Barta's rule for spinless fermions on a wheel with five spokes

The bonds ⟨ij⟩ are 1–2, 1–5, 1–6, 2–3, 2–6, 3–4, 3–6, 4–5, 4–6, 5–6. N fermions have H = Σ [V nᵢnⱼ − t(cᵢ†cⱼ + cⱼ†cᵢ)]. Does Barta's rule, that E₀ ≥ min Hψ/ψ for positive ψ, apply to the lowest level E₀ of the sector named? Enclose that level.
  (a) N = 4; t = 3; V = 1; even under the site swap (1 2)(3 5)
  (b) N = 4; t = 1; V = 1; even under the site swap (1 2)(3 5)

Bounds are rounded outwards (lower ones down, upper ones up). Percentages come from the rounded numbers as printed.

(a) Label each site by its occupation, and order the creation operators by site. A symmetry relabels them, and reordering gives a sign. The amplitudes (with their weights) are ψ₁ on 111100 (2), ψ₂ on 111010 (1), ψ₃ on 111001 (2), ψ₄ on 101110 (2), ψ₅ on 101101 (2), ψ₆ on 101011 (2), ψ₇ on 100111 (2). Configurations unrelated to these vanish in this sector. The weight w counts the configurations that share an amplitude, up to a sign. H is symmetric for the squared norm Σ wψ², and ⟨H⟩ = Σ wψ(Hψ)/Σ wψ². Now
  (Hψ)₁ = 3ψ₁ − 3ψ₂ − 3ψ₃ − 3ψ₄ − 3ψ₅ − 3ψ₇
  (Hψ)₂ = −6ψ₁ + 3ψ₂ − 6ψ₃ − 6ψ₆
  (Hψ)₃ = −3ψ₁ − 3ψ₂ + 5ψ₃ + 3ψ₆
  (Hψ)₄ = −3ψ₁ + 6ψ₄ − 3ψ₅ + 3ψ₆ − 3ψ₇
  (Hψ)₅ = −3ψ₁ − 3ψ₄ + 4ψ₅ − 3ψ₆ + 3ψ₇
  (Hψ)₆ = −3ψ₂ + 3ψ₃ + 3ψ₄ − 3ψ₅ + 7ψ₆ − 3ψ₇
  (Hψ)₇ = −3ψ₁ − 3ψ₄ + 3ψ₅ − 3ψ₆ + 5ψ₇
The rule needs every off-diagonal element of H to be negative or zero. Around ψ₅ → ψ₁ → ψ₇ → ψ₅ the elements are −3, −3, 3. An odd number are positive, and changing the signs of amplitudes keeps the elements' product. So they cannot all be made negative, and the rule does not apply.

For an upper bound, ψ = (8, 10, 4, 3, 3, 2, 3) has Hψ = (−45, −54, −28, −18, −18, −13, −15) and ⟨H⟩ = (−720 − 540 − 224 − 108 − 108 − 52 − 90)/(128 + 100 + 32 + 18 + 18 + 8 + 18) = −921/161 ≤ −5.7204.

Making every off-diagonal element negative can only lower E₀, as replacing ψ by |ψ| shows, and then the rule holds. That matrix maps (9, 11, 6, 6, 7, 7, 7) to (−84, −99, −51, −54, −59, −62, −52), so E₀ ≥ −28/3 ≥ −9.3334. Completing squares keeps the signs:
  ⟨ψ|H + 6|ψ⟩ = (−2ψ₁ + 3ψ₂ − 2ψ₃ − 2ψ₆)² + (2/9)(−5ψ₁ + 9ψ₃ + ψ₆)² + (3/2)(−ψ₁ + 4ψ₄ − ψ₅ + ψ₆ − ψ₇)² + (1/90)(25ψ₁ − 27ψ₅ − 5ψ₆ − 27ψ₇)² + (1/5)(−3ψ₅ + 10ψ₆ − 3ψ₇)² + (1/215)(43ψ₅ − 27ψ₇)² + (310/43)ψ₇² ≥ 0,
so E₀ ≥ −6.

Hence −6 ≤ E₀ ≤ −5.7204, a gap of 3.2% of the trial energy's depth below the best unsymmetrized configuration (at 3). Numerically (uncertified) E₀ ≈ −5.7398, so the lower bound has 93% of the slack.

(b) Now
  (Hψ)₁ = 3ψ₁ − ψ₂ − ψ₃ − ψ₄ − ψ₅ − ψ₇
  (Hψ)₂ = −2ψ₁ + 3ψ₂ − 2ψ₃ − 2ψ₆
  (Hψ)₃ = −ψ₁ − ψ₂ + 5ψ₃ + ψ₆
  (Hψ)₄ = −ψ₁ + 4ψ₄ − ψ₅ + ψ₆ − ψ₇
  (Hψ)₅ = −ψ₁ − ψ₄ + 4ψ₅ − ψ₆ + ψ₇
  (Hψ)₆ = −ψ₂ + ψ₃ + ψ₄ − ψ₅ + 5ψ₆ − ψ₇
  (Hψ)₇ = −ψ₁ − ψ₄ + ψ₅ − ψ₆ + 5ψ₇
Around ψ₅ → ψ₁ → ψ₇ → ψ₅ the elements are −1, −1, 1, so again the rule does not apply.

For an upper bound, ψ = (8, 10, 3, 3, 3, 2, 2) has Hψ = (3, 4, −1, 1, 1, 1, 0) and ⟨H⟩ = (48 + 40 − 6 + 6 + 6 + 4)/(128 + 100 + 18 + 18 + 18 + 8 + 8) = 49/149 ≤ 0.3289.

With its off-diagonal elements made negative, H maps (9, 11, 5, 6, 6, 6, 5) to (−6, −7, −1, −2, −2, −3, −2), so E₀ ≥ −2/3 ≥ −0.6667. Better,
  ⟨ψ|H|ψ⟩ = (1/3)(−2ψ₁ + 3ψ₂ − 2ψ₃ − 2ψ₆)² + (2/39)(−5ψ₁ + 13ψ₃ + ψ₆)² + (1/2)(−ψ₁ + 4ψ₄ − ψ₅ + ψ₆ − ψ₇)² + (1/78)(15ψ₁ − 13ψ₅ − 3ψ₆ − 13ψ₇)² + (1/2)(−ψ₅ + 4ψ₆ − ψ₇)² + (1/174)(29ψ₅ − 7ψ₇)² + (190/29)ψ₇² ≥ 0,
so E₀ ≥ 0.

Hence 0 ≤ E₀ ≤ 0.3289, a gap of 12% of the trial energy's depth below the best unsymmetrized configuration (at 3). Numerically E₀ ≈ 0.3218, so the lower bound has 98% of the slack.